The C3–N4 π bond order in acrylonitrile from density matrices under an energy cap

Acrylonitrile, C₃H₃N, is the planar all-trans zigzag CH₂–CH(CN), numbered 1 to 2 in that order, with C3–N4 on C2. Its chain bonds lie in the yz plane at ±30° to +y, with the even atoms towards +z, and all its angles are 120° (180° at a triple bond), with the zigzag continued by the CN on C2. It has C1–C2 = 1.34, C2–C3 = 1.43, C3–N4 = 1.16 and C–H = 1.09 Å. Ĥ is the Coulomb Hamiltonian of 4 π electrons (24 more are frozen) in 4 orbitals: π₁² π₂² of Hartree–Fock (RHF) in cc-pVDZ, and the 2 virtual π combinations closest to the STO-3G space. Its rounded integrals define a finite-basis problem, not the continuum one. Energies are in mEh, with totals counted from E(RHF) = −169.780 Eh. The Fock levels are π₁ −516 (40% on C3), π₂ −393 (36% on C1), π₃ 186 (46% on C1) and π₄ 403 (42% on C3). Percentages are uncertified weights of orbitals on atoms and, below, of vectors in excitations i → a of the RHF determinant (only the largest are listed).

ψ is the lowest of 20 ¹A′ states (in Cs), and A is the C3–N4 π bond order, ½(u†v + v†u) summed over spin, for their atomic p_x orbitals u and v. Operators are projected on these states. Atomic orbitals are the valence STO-3G functions, projected on the active orbitals and Löwdin-orthogonalized. Enclose ⟨A⟩ in ψ by semidefinite programs over the 86 elements of the one- and two-electron density matrices, given the electron number N, the spin S and an upper bound U on the energy. Bounds are rounded outwards. Widths are taken from the printed bounds; other table entries, intermediate steps and diagnostics use unrounded values.

The one-electron matrix of A has the rounded eigenvalues −0.5, 0 (×2), 0.5. Filling the unrounded ones from either end with 2 pairs gives A₋ = −1 ≤ A ≤ A₊ = 1. Shell by shell, RHF gives 2×0.3486 (π₁) + 2×0.1289 (π₂) ≈ 0.955. Every state has ⟨O†O⟩ ≥ 0 for O ~ aa (D), a†a† (Q) and a†a (G), and ⟨O†O + OO†⟩ ≥ 0 for aaa (T1) and a†aa (T2). For O ~ a†a that keep its spin and spatial symmetry, the eigenstate ψ also obeys 6 Brillouin equations ⟨[Ĥ, O]⟩ = 0 (B) and, being the lowest, stability, ⟨[O†, [Ĥ, O]]⟩ ≥ 0 (St). So ⟨A⟩ lies between the extremes of A over all density matrices that pass these tests and have ⟨Ĥ⟩ ≤ U; no gap is needed. With U = −52.04, from full CI, verified dual solutions give these intervals, whose widths are in units of 0.0518, the distance from RHF's 0.9550 to the uncertified true 0.9032:
conditions | largest block | seconds | energy ≥ | ⟨A⟩ | width
D and occupations ≤ 2 | 10 | 0.15 | −584 | [−0.56, A₊] | 30
DQ | 10 | 0.16 | −74 | [0.70, 0.97] | 5.2
DQG | 16 | 0.28 | −53.3 | [0.870, 0.926] | 1.1
DQG + B | 16 | 0.27 | −53.3 | [0.873, 0.922] | 0.95
DQG + T1 + T2 | 64 | 1.0 | −52.049 | [0.9009, 0.9055] | 0.089
DQG + T1 + T2 + B | 64 | 1.0 | −52.049 | [0.9012, 0.9052] | 0.077

B removes 12% of the DQG width. It cannot raise the energy bound, since the relaxed set is closed under orbital rotations. T1 and T2 take the distance from that bound to U from 1.26 to 0.009, for which a square-root law predicts a width of 0.056×√(0.009/1.26) ≈ 0.0047; it is 0.0046. Keeping occupations between 0 and 2, DQG + B gives [0.864, 0.925] without D, [0.870, 0.923] without Q and [0.71, 0.96] without G.

On states of this N and S, with the squares O†O sorted by O's spin, the DQG certificates read, with rounded multipliers, A − 0.870 ⪰ 0.0133(U − Ĥ) + squares, whose mean in ψ includes 35% from triplet G, 32% from singlet G and 19% from singlet D; and 0.926 − A ⪰ 0.00988(U − Ĥ) + squares, whose mean in ψ includes 43% from triplet G, 34% from singlet G and 16% from singlet D. DQG's extreme one-electron density matrices (uncertified) differ most in:
element | of A | at the minimum | in ψ | at the maximum
π₂–π₄ | 0.094 | −0.025 | 0.008 | 0.029
π₁–π₃ | 0.044 | −0.024 | 0.006 | 0.020
π₃ | −0.145 | 0.096 | 0.085 | 0.073
π₂ | 0.129 | 1.906 | 1.920 | 1.928
The minimum has |⟨[Ĥ, O]⟩| = 27 for the rotation of π₂ into π₄, and a violated doublet T2 condition, led by a†(π₂) a(π₃) a(π₁). The maximum has |⟨[Ĥ, O]⟩| = 32 for the rotation of π₂ into π₄, and a violated doublet T2 condition, led by a†(π₂) a(π₁) a(π₃).

Looser caps give these intervals, beside the extremes over genuine states under the same cap:
cap U | all ¹A′ states (uncertified) | DQG | DQG + B | DQG + B + St
none | – | [A₋, A₊] | [−0.91, 0.97] | [−0.07, 0.97]
0 (RHF) | [0.63, 1.00] | [0.62, 1.00] | [0.64, 0.97] | [0.64, 0.97]
−50.4 (CISD) | [0.868, 0.932] | [0.852, 0.938] | [0.857, 0.932] | [0.857, 0.932]
−52.04 (full CI) | [0.9010, 0.9055] | [0.870, 0.926] | [0.873, 0.922] | [0.873, 0.922]

With no cap, B and St leave 52% of DQG's interval, and B alone 94%. The RHF value, 0.95502, is first excluded by DQG, and DQG + T1 + T2 + B proves that correlation in this space lowers ⟨A⟩ by 0.0498 to 0.0539.